Proving Temple's hypothesis for ¹A₁g, ³Eu and ³A₁g in BeH₄⁶⁺ (centred square, R = 1.5 bohr)

Two electrons move in the continuum around fixed nuclei: H(1), H(2), H(3) and H(4) go round a square, at a distance R from Be at its centre, where R = 1.5. In atomic units Ĥ = h₁ + h₂ + 1/r₁₂, with h = −∇²/2 − 4/r_Be − 1/r_H(1) − 1/r_H(2) − 1/r_H(3) − 1/r_H(4). Energies omit the nuclear repulsion, 4·4/1.5 + 4·1/2.121 + 2·1/3 ≈ 13.219. The point group is D4h, with Be at (0, 0, 0) and H(1) at (1.50, 0, 0) and the others placed by symmetry. In each of the sectors ¹A₁g (totally symmetric), ³Eu (transforming like x) and ³A₁g, the levels are E₀ ≤ E₁ ≤ …, with each multiplet counted once. How much repulsion must a bound on E₁ keep for Temple's inequality to bound E₀?

Bounds are rounded outwards (lower ones and ρ down, upper ones up). Gaps and widths come from the printed numbers, and the gaps are rounded up.

For a normalized ψ of K symmetrized correlated Gaussians, λ = ⟨Ĥ⟩ is an upper bound and r = (Ĥ − λ)ψ is the residual. If λ < ρ ≤ E₁, then (Ĥ − E₀)(Ĥ − ρ) ≥ 0, which gives Temple's E₀ ≥ λ − ‖r‖²/(ρ − λ). Even with half its kinetic energy, h is certified to stay above −21. So with T the electrons' kinetic energy and any s > 0, Ĥ + c ≥ (T + s)/2 for c = 42 + s/2. Dividing the product by Ĥ + c discounts the residual's short wavelengths, and gives the weighted bound E₀ ≥ λ − μ(ρ + c)/(ρ − λ) for a certified μ ≥ 2⟨r|(T + s)⁻¹|r⟩. Both norms are rounded up far enough to cover the rounding of λ.

The states of h below −2.08 are counted by the eigenvalues above 1 of its Birman–Schwinger kernel. Expanding that in 1425 Sturmians, with a bound on the rest, shows that eigenvalue number 17 is at most 0.961, so there are only 16: 4×a₁g + 3×eu + 2×a₂u + b₁g + b₂g + eg. Gaussian orbitals |i⟩ approximate those, and b₁g + 2×a₂u + b₂g + 3×a₁g + eg + 2×eu more, marked °, allow for correlation. Bounds on their residuals prove h ≥ Σ eᵢ|i⟩⟨i| − 2.08(1 − P), where P projects on all 29. These are the main ones used below, with their radius about the centre of charge, their mean inverse distance from each kind of centre (which shows where they sit) and their e:

orbital | √⟨r²⟩ | ⟨1/r_Be⟩ | ⟨1/r_H(1)⟩ | e
1a₁g | 0.433 | 4.00 | 0.67 | −10.668
1eu | 1.24 | 1.05 | 0.71 | −4.751
2a₁g | 1.42 | 1.12 | 0.69 | −4.587
1a₂u | 1.18 | 1.12 | 0.59 | −4.317
3a₁g | 1.8 | 0.71 | 0.55 | −2.855
2eu | 2.1 | 0.75 | 0.57 | −2.726
4a₁g | 2.6 | 0.64 | 0.44 | −2.450
3eu | 2.4 | 0.49 | 0.54 | −2.170
3a₂u° | 2.0 | 0.71 | 0.51 | −1.416
5a₁g° | 1.7 | 0.97 | 0.65 | −1.275
4eu° | 1.7 | 1.37 | 0.79 | −1.076
5eu° | 1.8 | 1.08 | 0.76 | −0.961
6a₁g° | 1.7 | 2.87 | 0.63 | −0.623
7a₁g° | 1.3 | 1.75 | 0.95 | 0.046

Without repulsion a configuration has its bare energy, the sum of its e. A state with an electron outside P is only known to lie above −10.668 − 2.08 = −12.748, a ceiling on every bound from these orbitals. Bazley's projection restores part of the repulsion: by Cauchy–Schwarz, 1/r₁₂ is at least the operator that is (Q r₁₂ Q)⁻¹ on a set Q of configurations and 0 elsewhere, so that replacement lowers every level. A bound is set either by an eigenvalue of the matrix inside Q or by something left outside. Q starts from the lowest two configurations. Each later step adds the lowest one outside if that holds the bound down, and otherwise the one that gains most at that step. The first few give a certificate: with their bare energies D on a diagonal and a rounded matrix M ≥ Q r₁₂ Q, completing squares in D + M⁻¹ − x leaves as many negative ones as there are eigenvalues below x. That is done with the exact M⁻¹ and shown rounded, without terms under 0.0005, and rounding M and x can leave it a little below the table's row for the same configurations. The conclusions use each table's last row, and not these short certificates. Each table also shows how far below λ the two bounds on E₀ fall with that ρ, rounded up.

¹A₁g has 7·8/2 (a₁g⊗a₁g) + 5·6/2 (eu⊗eu) + 4·5/2 (a₂u⊗a₂u) + 2·3/2 (b₁g⊗b₁g) + 2·3/2 (b₂g⊗b₂g) + 2·3/2 (eg⊗eg) = 62 configurations. With K = 128 (61 s), λ = −18.99126639, ‖r‖² = 0.992, s = 10, c = 47 and μ = 7.01×10⁻⁷.

added to Q | its bare energy | ρ set by | ρ | ρ − λ | Temple gap | weighted gap
nothing |  | 1a₁g 2a₁g | −15.255 | 3.73626639 | 0.266 | 0.00000596
(1a₁g)² | −10.668 − 10.668 = −21.336 | 1a₁g 2a₁g | −15.255 | 3.73626639 | 0.266 | 0.00000596
1a₁g 2a₁g | −10.668 − 4.587 = −15.255 | Q's matrix | −14.489 | 4.50226639 | 0.221 | 0.00000507
1a₁g 4a₁g | −10.668 − 2.450 = −13.118 | Q's matrix | −14.457 | 4.53426639 | 0.219 | 0.00000504
1a₁g 6a₁g° | −10.668 − 0.623 = −11.291 | Q's matrix | −14.415 | 4.57626639 | 0.217 | 0.00000500
1a₁g 7a₁g° | −10.668 + 0.046 = −10.622 | Q's matrix | −14.394 | 4.59726639 | 0.216 | 0.00000498
(1eu)² | −4.751 − 4.751 = −9.502 | Q's matrix | −14.383 | 4.60826639 | 0.216 | 0.00000497
all 62 |  | Q's matrix | −14.346 | 4.64526639 | 0.214 | 0.00000493

Dropping the repulsion already gives ρ > λ. For the first three, with x = −14.458:

rows of M | rows of M⁻¹, to four decimals | diagonal of D + M⁻¹ − x
0.548  −0.171  −0.073 | 1.9207  0.2653  0.0987 | −4.9573
−0.171  1.378  −0.376 | 0.2653  0.7943  0.1308 | −0.0027
−0.073  −0.376  2.432 | 0.0987  0.1308  0.4344 | 1.7744

The quadratic form is about −4.957(v₁ − 0.054v₂ − 0.020v₃)² + 1.776(v₃ + 0.077v₂)² + 0.0011v₂². Outside Q nothing is below 1a₁g 3a₁g at −13.523, so E₁ ≥ −14.458, against the table's −14.457.

³Eu has 7·5 (a₁g⊗eu) + 5·2 (eu⊗b₁g) + 5·2 (eu⊗b₂g) + 4·2 (a₂u⊗eg) = 63 configurations. With K = 256 (120 s), λ = −14.5216016, ‖r‖² = 0.942, s = 10, c = 47 and μ = 3.27×10⁻⁶.

added to Q | its bare energy | ρ set by | ρ | ρ − λ | Temple gap | weighted gap
nothing |  | 1a₁g 2eu | −13.394 | 1.1276016 | 0.836 | 0.0000975
1a₁g 1eu | −10.668 − 4.751 = −15.419 | 1a₁g 2eu | −13.394 | 1.1276016 | 0.836 | 0.0000975
1a₁g 2eu | −10.668 − 2.726 = −13.394 | Q's matrix | −12.851 | 1.6706016 | 0.564 | 0.0000669
1a₁g 4eu° | −10.668 − 1.076 = −11.744 | 1a₁g 3eu | −12.838 | 1.6836016 | 0.560 | 0.0000664
1a₁g 3eu | −10.668 − 2.170 = −12.838 | Q's matrix | −12.811 | 1.7106016 | 0.551 | 0.0000654
1a₁g 5eu° | −10.668 − 0.961 = −11.629 | Q's matrix | −12.791 | 1.7306016 | 0.545 | 0.0000647
1eu 4a₁g | −4.751 − 2.450 = −7.201 | Q's matrix | −12.790 | 1.7316016 | 0.545 | 0.0000647
all 63 |  | Q's matrix | −12.773 | 1.7486016 | 0.539 | 0.0000641

Dropping the repulsion already gives ρ > λ. For the first three, with x = −12.811:

rows of M | rows of M⁻¹, to four decimals | diagonal of D + M⁻¹ − x
1.255  −0.374  −0.076 | 0.8600  0.1896  0.1103 | −1.7480
−0.374  2.001  −0.523 | 0.1896  0.5920  0.2173 | 0.0090
−0.076  −0.523  1.491 | 0.1103  0.2173  0.7525 | 1.8195

The quadratic form is about 1.820(v₃ + 0.061v₁ + 0.119v₂)² − 1.755(v₁ − 0.101v₂)² + 0.0008v₂². Outside Q nothing is below 1a₁g 3eu at −12.838, so E₁ ≥ −12.838.

³A₁g has 7·6/2 (a₁g⊗a₁g) + 5·4/2 (eu⊗eu) + 4·3/2 (a₂u⊗a₂u) + 2·1/2 (b₁g⊗b₁g) + 2·1/2 (b₂g⊗b₂g) + 2·1/2 (eg⊗eg) = 40 configurations. With K = 128 (62 s), λ = −14.4663648, ‖r‖² = 1.08, s = 10, c = 47 and μ = 3.66×10⁻⁶.

added to Q | its bare energy | ρ set by | ρ | ρ − λ | Temple gap | weighted gap
nothing |  | 1a₁g 3a₁g | −13.523 | 0.9433648 | 1.15 | 0.0001299
1a₁g 2a₁g | −10.668 − 4.587 = −15.255 | 1a₁g 3a₁g | −13.523 | 0.9433648 | 1.15 | 0.0001299
1a₁g 3a₁g | −10.668 − 2.855 = −13.523 | 1a₁g 4a₁g | −13.118 | 1.3483648 | 0.801 | 0.0000920
1a₁g 4a₁g | −10.668 − 2.450 = −13.118 | Q's matrix | −12.951 | 1.5153648 | 0.713 | 0.0000823
1a₁g 5a₁g° | −10.668 − 1.275 = −11.943 | Q's matrix | −12.922 | 1.5443648 | 0.700 | 0.0000808
1a₁g 6a₁g° | −10.668 − 0.623 = −11.291 | Q's matrix | −12.915 | 1.5513648 | 0.697 | 0.0000805
1a₂u 3a₂u° | −4.317 − 1.416 = −5.733 | Q's matrix | −12.913 | 1.5533648 | 0.696 | 0.0000804
all 40 |  | Q's matrix | −12.906 | 1.5603648 | 0.693 | 0.0000800

Dropping the repulsion already gives ρ > λ. For the first three, with x = −12.952:

rows of M | rows of M⁻¹, to four decimals | diagonal of D + M⁻¹ − x
1.405  −0.119  −0.362 | 0.7441  0.0484  0.1098 | −1.5589
−0.119  1.763  0.029 | 0.0484  0.5705  0.0004 | −0.0005
−0.362  0.029  2.440 | 0.1098  0.0004  0.4261 | 0.2601

The quadratic form is about −1.559(v₁ − 0.031v₂ − 0.070v₃)² + 0.268(v₃ + 0.014v₂)² + 0.0009v₂². Outside Q nothing is below the ceiling at −12.748, so E₁ ≥ −12.952, against the table's −12.951.

Below, E₀ is enclosed by λ and the smallest gap. Separate Ritz calculations bound E₁ from above. The width of E₀'s enclosure is given relative to the ionization energy (the ion's ground energy, from a separate trial function, less this level's upper bound: −10.667 + 18.991 = 8.324 for ¹A₁g, −10.667 + 14.521 = 3.854 for ³Eu, −10.667 + 14.466 = 3.799 for ³A₁g).

sector | leading configurations of E₀ → E₁ (uncertified) | E₀ | width | E₁ | E₁ − E₀
¹A₁g | (1a₁g)² (98%) → 1a₁g 2a₁g (95%) | [−18.99127132, −18.99126639] | 0.000059% | [−14.346, −14.293] | [4.645, 4.699]
³Eu | 1a₁g 1eu (98%) → 1a₁g 2eu (96%) | [−14.5216657, −14.5216016] | 0.0017% | [−12.773, −12.723] | [1.748, 1.799]
³A₁g | 1a₁g 2a₁g (98%) → 1a₁g 3a₁g (98%) | [−14.4664448, −14.4663648] | 0.0021% | [−12.906, −12.878] | [1.560, 1.589]

The second Ritz value of ψ's Gaussians, −14.270 in ¹A₁g and −12.842 in ³A₁g, is above E₁ and would be a false ρ. The lowest triplet is ³Eu, as the same methods give ³A₁g ≥ −14.4664448, ³A₂u ≥ −14.055, ³B₁g ≥ −13.547 and at least −13.025 in every other sector.